The spin of four strongly repelling electrons on a seven-site cluster with 11 bonds

The seven sites have one orbital each, and the 11 bonds are 1–2–…–7, 1–3, 1–7, 3–5, 3–6 and 3–7. The Hamiltonian is H = −t Σ hᵢⱼ + U Σ nᵢ↑nᵢ↓, where hᵢⱼ = Σσ (c†ᵢσ cⱼσ + h.c.) hops along a bond. Here t = 1, so energies are in units of t.

This finite Hubbard model holds four electrons, and E(S) is its lowest energy with total spin S. Which spin does the ground state have at large U, and from which U on can that be proved?

Each U that suffices for the proof is rounded up, as are bounds marked ≤. Ratios come from the printed numbers.

The one-electron levels are −3.46357, −1.24698, −0.53787, 0.44504, 1.17662, 1.80194 and 1.82482. The fully polarized state fills the lowest four, for an energy of −4.8034 at any U. Let T be the hopping, P project on states with no doubly occupied site, and Q = 1 − P. At U = ∞ only PTP is left.

S | multiplets in P | in Q | lowest of T | lowest of PTP
0 | 70 | 126 | −9.4211 | −5.7303
1 | 105 | 105 | −8.7120 | −5.7076
2 | 35 | 0 | −4.8034 | −4.8034

The singlet wins at U = ∞, and since that state feels no repulsion, its energy E* ≈ −5.7303 is an upper bound at every U. For another spin, let γ be the height of PTP above E*, and κ the depth of T below E*, so that Q(H − E*)Q ≥ U − κ. With B = QTP, the Schur complement shows that this spin lies above E* once U > κ + ‖B(PTP − E*)⁻¹B†‖, and more crudely once U > κ + ‖B‖²/γ. For S = 1 the crude value is about 2.9817 + 17.10/0.0227. Keeping all of QHQ gives the exact U at which the spin passes E*. Each value is rounded up and verified (0.03 s in all), and covers every larger U. S = 2 has no states in Q, and stays above E*.

S | κ | γ | ‖B‖² | U that suffices: crude | with the resolvent | with all of QHQ
1 | 2.9817 | 0.0227 | 17.10 | 757 | 622 | 616

So the ground state is a singlet for every U ≥ 616. The crude test asks for 1.23 times that, and the resolvent for 1.01 times. The singlet's own energy is lower at finite U, and an upper bound found at one U holds for all smaller U. Using it in place of E* extends the proof a step at a time.

from U | E(0) ≤ | first other spin to reach it | proved down to U
616 | −5.7557 | 1 | 290
290 | −5.7840 | 1 | 182
182 | −5.8154 | 1 | 128
128 | −5.8506 | 1 | 95.8
95.8 | −5.8900 | 1 | 74.6
74.6 | −5.9338 | 1 | 59.7
59.7 | −5.9824 | 1 | 48.7
48.7 | −6.0363 | 1 | 40.3

Together these prove S = 0 for all U ≥ 40.3, where we stop. Uncertified values of E(S) − E*, for the spins that depend on U, are:

U | S = 0 | S = 1
10 | −1.200 | −1.054
20 | −0.688 | −0.596
50 | −0.298 | −0.245
100 | −0.153 | −0.114
200 | −0.078 | −0.047
500 | −0.031 | −0.005
1000 | −0.016 | 0.009

Other electron numbers N < 7 go the same way.

N | E* | other S | κ | γ | ‖B‖² | U with the resolvent | with all of QHQ
2 | −5.5079 (S = 0) | 1 | −0.7974 | 0.7974 | 0.00 | 0 | 0
3 | −6.0246 (S = 1/2) | 3/2 | −0.7762 | 0.7762 | 0.00 | 0 | 0
5 | −4.6703 (S = 1/2) | 3/2 | 3.5967 | 0.1142 | 17.00 | 142 | 136
5 | the same | 5/2 | −1.0435 | 1.0435 | 0.00 | 0 | 0
6 | −3.0097 (S = 0) | 1 | 6.5042 | 0.0652 | 22.39 | 342 | 335
6 | the same | 2 | 4.0806 | 0.2963 | 16.13 | 56.4 | 51
6 | the same | 3 | −1.1849 | 1.1849 | 0.00 | 0 | 0